Delsarte–Yudin and Cohn–Woo three-point bounds for 69 particles on the sphere S⁵ with the Riesz repulsion 1/r^(3/2)

N = 69 classical particles lie on the unit sphere in ℝ⁶, and r is the chord between two. The energy E sums 1/r^(3/2) over all 2346 pairs, and E₀ is its minimum.

Bounds are rounded outwards (lower ones down, upper ones up). The percentages that pairs and triples leave or close come from the printed bounds.

With t = x·y = 1 − r²/2, a pair has f(t) = 1/(2 − 2t)^(3/4). The zonal polynomials of S⁵ are P₁ = t, P₂ = (6t² − 1)/5, P₃ = (8t³ − 3t)/5, P₄ = (80t⁴ − 48t² + 3)/35, P₅ = (24t⁵ − 20t³ + 3t)/7, P₆ = (112t⁶ − 120t⁴ + 30t² − 1)/21, … By the addition theorem, each structure factor S_k = 1 + (2/69) Σ_pairs P_k(t) is a sum of squares. For h = Σ c_k P_k,
E = 2380.5 c₀ − 34.5 h(1) + Σ_pairs (f − h) + 34.5 Σ_(k≥1) c_k S_k,
so E₀ ≥ 2380.5 c₀ − 34.5 h(1) if h ≤ f and c₁, c₂, … ≥ 0.

Where should h touch f? The uniform moments are ⟨t^j⟩ = 0, 1/6, 0, 1/16, 0, 1/32, … If S₁ to S_m vanished, a particle's 68 partners would have Σ t^j = 69⟨t^j⟩ − 1 = −1, 21/2, −1, 53/16, −1, 37/32, … up to j = m. Rule m, the Gauss or Radau quadrature for these sums, puts w partners at each root t of a polynomial. As f's derivatives are nonnegative, its Hermite interpolant there is an h ≤ f. Each has c_k ≥ 0, and proves E₀ ≥ 34.5 Σ w f. The last column is the rule's own 1 + Σ w P_(m+1)(t), which no real configuration can make negative. All entries are calculated from the unrounded t and w.
m | polynomial | t (w) | f(t) | lower bound | S_(m+1)
1 | 68t + 1 | −0.015 (68) | 0.5881 | 1379 | −13
2 | (t + 1)(134t − 19) | −1 (9.32), 0.142 (58.68) | 0.3536, 0.6669 | 1463.7 | −13
3 | 124t² + 10t − 19 | −0.434 (31.79), 0.353 (36.21) | 0.4538, 0.8244 | 1527.6 | −3.7
4 | (t + 1)(152t² − 18t − 19) | −1 (2.13), −0.299 (36.79), 0.418 (29.07) | 0.3536, 0.4886, 0.8920 | 1540.93 | −2.9
5 | 112t³ + 40t² − 32t − 5 | −0.681 (10.3), −0.141 (34.33), 0.465 (23.37) | 0.4028, 0.5385, 0.9500 | 1546.91 | 0.55
At m = 6 the rule needs w = −0.91 at t = −1. Rule 5 has S₇ = 3.5, S₈ = 1.5, S₉ = −0.97, S₁₀ = 0.90, S₁₁ = 1.5. Imposing S_k ≥ 0 up to k = 20 gives 1547.36.

For an explicit h of degree 5, round the nodes to −0.7, −0.7, −0.15, −0.15, 0.45, 0.45 (doubled where h is tangent). Calculated unrounded and shown to 5 decimals, f's divided differences are
order 0: 0.39938, 0.39938, 0.53543, 0.53543, 0.93101, 0.93101
order 1: 0.1762, 0.24736, 0.34919, 0.6593, 1.26956
order 2: 0.12938, 0.18516, 0.51684, 1.0171
order 3: 0.1014, 0.28843, 0.83376
order 4: 0.16263, 0.47421
order 5: 0.27094
h = 0.39938 + 0.1762(t + 0.7) + 0.12938(t + 0.7)² + 0.1014(t + 0.7)²(t + 0.15) + 0.16263(t + 0.7)²(t + 0.15)² + 0.27094(t + 0.7)²(t + 0.15)²(t − 0.45)
= 0.59402 + 0.43857t + 0.37288t² + 0.42325t³ + 0.5013t⁴ + 0.27094t⁵
= 0.6875 + 0.64809 P₁ + 0.56138 P₂ + 0.40565 P₃ + 0.21932 P₄ + 0.07902 P₅.
Here f − h = (t + 0.7)²(t + 0.15)²(t − 0.45)² f⁽⁶⁾(ξ)/720 ≥ 0, h(1) = 2.60096 and E₀ ≥ 1546.8.

Could real particles follow rule 5? Call its shells A, B, C. The polynomials ℓ_a = Σ ℓ_ak P_k that are 1 on shell a and 0 on the others are 0.1636 − 0.5236 P₁ + 1.3491 P₂, 0.4576 − 0.6609 P₁ − 2.5503 P₂, 0.3787 + 1.1845 P₁ + 1.2012 P₂. Sums of their products would be uniform averages, so a pair in shell c, at t, would carry 69 Σ ℓ_ak ℓ_bk P_k(t)/n_k − ℓ_a(1)δ_bc − ℓ_b(1)δ_ac triangles with the other sides a and b, where n_k = 1, 6, 20 counts harmonics. The table uses the unrounded t and ℓ, and takes each triangle on one of its sides.
ab on c | Gram determinant | count
AA on A | −1.02 | −0.042
AB on A | −0.077 | 0.988
AC on A | 0.288 | 8.355
BB on A | 0.47 | 19.016
BC on A | 0.39 | 14.326
CC on A | −0.189 | 0.688
BB on B | 0.935 | 15.298
BC on B | 0.763 | 12.327
CC on B | 0.487 | 6.743
CC on C | 0.553 | 12.159
The count is negative for AA on A. The count is positive, although a negative determinant forbids the triangle, for AB on A and CC on A.

For three distinct particles x, y, z let u = x·y, v = x·z, p = y·z − uv and q = (1 − u²)(1 − v²). The zonal polynomials of the azimuths about x become Q₀ = 1, Q₁ = p, Q₂ = (5p² − q)/4, Q₃ = (7p³ − 3pq)/4, Q₄ = (21p⁴ − 14p²q + q²)/8, Q₅ = (33p⁵ − 30p³q + 5pq²)/8, … Averaged over triples, M_k[i, j] = 67⟨u^i v^j Q_k⟩ + ⟨u^(i+j) (1 − u²)^k⟩ is positive semidefinite, by the same addition theorem, and the Gram determinant requires q ≥ p². A semidefinite program adds this up to total degree D, and interval arithmetic verifies its bound.
D | moments | nearest shells t (w) with w > 0.06, uncertified | lower bound | seconds
10 | 66 | −0.74 (6.2), −0.43 (10.2), −0.09 (29.1), 0.47 (22.4) | no gain | 0.6
12 | 101 | −0.74 (6.2), −0.43 (10.2), −0.16 (0.2), −0.09 (28.9), 0.47 (22.4) | no gain | 1.7
14 | 146 | …, −0.47 (2.5), −0.38 (8.6), −0.08 (27.7), 0.26 (0.3), 0.47 (22.2) | 1547.39 | 8.7
16 | 203 | …, −0.41 (8.9), −0.15 (15.5), −0.03 (14.1), 0.2 (0.7), 0.47 (21.9) | 1547.48 | 45

The best of 1000 numerical descents has, numerically, 52 kinds of site, with t from −0.885 to 0.630. Its verified energy gives 1547.48 ≤ E₀ ≤ 1548.83. Random positions average 1661.1, so the correlation energy (the amount that the upper bound saves) is 112.3. Pairs alone leave 1.3% of the correlation energy. Triples close 0% of that at D = 10, 0% at D = 12, 2.0% at D = 14 and 8.2% at D = 16, leaving 1.2%.

At D = 16 the gain over pairs (uncertified) falls to 90% without q ≥ p², 91% without M₀, 31% without M₁, 20% without M₂, 26% without M₃, 58% without M₄ and 53% without M₅. These tests don't cover the other constraints. S₁ to S₉ are 0, 0, 0, 0.0020, 0, 0.92, 2.9, 1.3, 0.043 in the relaxed optimum (where 0 means under 10⁻⁴) and 7.3×10⁻⁸, 0.00039, 0.00069, 0.011, 0.029, 1.3, 2.4, 0.93, 0.48 in the trial. On the trial, the certificate's slack comes from M₅ (28%), penalized triangles (28%), M₄ (16%), M₃ (11%), M₂ (8%) and smaller terms (9%). No pair's slack can exceed the gap, so interval bounds on it show that a ground state has every r ≥ 0.29.